A particle in a polyomino of 15 squares with one partition

A B C · ·
D E F · ·
G H I J ·
K L M N O

A to O are unit squares. A wall of zero thickness stands between I and M. Bound the lowest eigenvalue λ of the continuum −∇² in the lettered region, with ψ = 0 on its walls. Which shared edges matter most to the lower bound?

Bounds are rounded outwards (lower ones down, upper ones up). Gaps and losses come from the printed bounds.

Enlarging the region lowers λ, so the enclosing 5×4 box gives λ ≥ π²(1/25 + 1/16) ≥ 1.011. Rounding it into a disc of the same area 15 also lowers it (Faber–Krahn), so λ ≥ 2.4048²π/15 ≥ 1.211. Along a wall-to-wall chord of length ℓ, the kinetic energy is at least π²/ℓ² per unit probability. Summed over the axis-parallel chords through a point, 1/ℓ² is 1/25 + 1/16 = 41/400 in K and L; 1/16 + 1/16 = 1/8 in G and H; 1/16 + 1/9 = 25/144 in A, B, D, E and I; 1/9 + 1/9 = 2/9 in C and F; 1/25 + 1/4 = 29/100 in N; 1/16 + 1/4 = 5/16 in J; and no less in M and O. So λ ≥ 41π²/400 ≥ 1.011.

The inscribed 3×3 rectangle ABCDEFGHI gives λ ≤ 2π²/9 ≤ 2.194. A better trial state mixes the normalized ground states of two rectangles, each extended by zero: u₁ on ABCDEFGHI (3×3, level 2.194) and u₂ on ABDEGHKL (2×4, level 3.085). Where they overlap, (∫uᵢuⱼ, ∫∇uᵢ·∇uⱼ) is (0.722, 1.24) for u₁u₂. These are rounded to the safe side, and ψ = 10u₁ + 3u₂ has ∫ψ² ≥ 152.32 and ∫|∇ψ|² ≤ 321.565, so λ ≤ 2.112.

Hersch's method gives each shared edge its own number p, and adds p∫ψ² over that edge to the energy on one side and −p∫ψ² on the other, which changes nothing in total. Each square then separates into intervals with these Robin coefficients at their ends (∞ at walls), and λ is at least the lowest square's level. The table gives each interval's two coefficients and its ground state, with rounded constants and coordinates measured within the square, and adds up the exact levels, each rounded down.

square | x ends: ground state | y ends: ground state | level ≥
A | (∞, −0.62): sin(1.03x) | (−0.73, ∞): sin(0.876(1−y)) | 1.057 + 0.767 = 1.824
B | (0.62, 0.61): cos(1.06x − 0.53) | (−0.75, ∞): sin(0.845(1−y)) | 1.113 + 0.713 = 1.826
C | (−0.61, ∞): sin(1.04(1−x)) | (−0.74, ∞): sin(0.861(1−y)) | 1.082 + 0.740 = 1.822
D | (∞, −0.59): sin(1.06x) | (0.09, 0.73): cos(0.830y − 0.11) | 1.133 + 0.688 = 1.821
E | (0.59, 0.54): cos(1.02x − 0.53) | (0.17, 0.75): cos(0.889y − 0.19) | 1.030 + 0.791 = 1.821
F | (−0.54, ∞): sin(1.12(1−x)) | (−0.02, 0.74): cos(0.751y + 0.027) | 1.259 + 0.564 = 1.823
G | (∞, −0.53): sin(1.13x) | (0.84, −0.09): cos(0.732y − 0.85) | 1.284 + 0.535 = 1.819
H | (0.53, 0.95): cos(1.13x − 0.44) | (1.07, −0.17): cos(0.740y − 0.97) | 1.286 + 0.547 = 1.833
I | (−0.95, 1.79): sinh(0.824(1−x) + 0.50) | (∞, 0.02): sin(1.58y) | −0.679 + 2.507 = 1.828
J | (−1.79, ∞): sinh(1.67(1−x)) | (1.39, ∞): sin(2.15(1−y)) | −2.778 + 4.603 = 1.825
K | (∞, −0.5): sin(1.17x) | (∞, −0.84): sin(0.682y) | 1.358 + 0.464 = 1.822
L | (0.5, 2.76): sin(1.43(1−x) + 0.48) | (∞, −1.07): sinh(0.461y) | 2.043 − 0.213 = 1.830
M | (−2.76, −1.64): cosh(2.83(1−x) − 0.66) | (∞, ∞): sin(πy) | −8.024 + 9.869 = 1.845
N | (1.64, 2.85): sin(1.77(1−x) + 0.55) | (∞, −1.39): sinh(1.12y) | 3.115 − 1.266 = 1.849
O | (−2.85, ∞): sinh(2.83(1−x)) | (∞, ∞): sin(πy) | −8.011 + 9.869 = 1.858

Hence λ ≥ 1.819, set by G. Subdividing tightens this. Each row below uses the optimal p on its grid for the lower bound, and Rayleigh–Ritz with piecewise biquadratic functions for the upper one. Graded parts grow as 1:3:5:… from both ends.

parts per side | numbers p | functions | lower | upper | gap/upper | time
1 | 20 | 40 | 1.825 | 1.930 | 5.4% | 10 ms
2 equal | 100 | 200 | 1.855 | 1.915 | 3.1% | 30 ms
4 equal | 440 | 880 | 1.876 | 1.908 | 1.7% | 70 ms
8 equal | 1840 | 3680 | 1.888 | 1.905 | 0.89% | 0.2 s
8 graded | 1840 | 3680 | 1.8954 | 1.9025 | 0.37% | 0.3 s
16 graded | 7520 | 15040 | 1.8996 | 1.9019 | 0.12% | 1.2 s

The certificate's 1.819 closes 88% of the gap between Faber–Krahn's 1.211 and the upper bound 1.9019.

The undivided squares give 1.825 with optimal p. Here one edge at a time is held at p = 0, a plain Neumann cut, and the others are re-optimized.

edge | size of its best p | λ ≥ | loss
H–I | 0.95 | 1.655 | 0.170
H–L | 1.07 | 1.666 | 0.159
B–E | 0.75 | 1.683 | 0.142
D–E | 0.59 | 1.713 | 0.112
E–F | 0.54 | 1.724 | 0.101
G–H | 0.53 | 1.745 | 0.080
L–M | 2.76 | 1.749 | 0.076
I–J | 1.79 | 1.778 | 0.047
C–F | 0.74 | 1.789 | 0.036
G–K | 0.84 | 1.789 | 0.036
A–D | 0.73 | 1.790 | 0.035
A–B | 0.62 | 1.801 | 0.024
B–C | 0.61 | 1.801 | 0.024
E–H | 0.18 | 1.807 | 0.018

No other edge costs more than the last row. The largest p, 2.86 at N–O, isn't the most needed: its two squares hold <0.1% of the best trial state, and those of H–I hold 25%.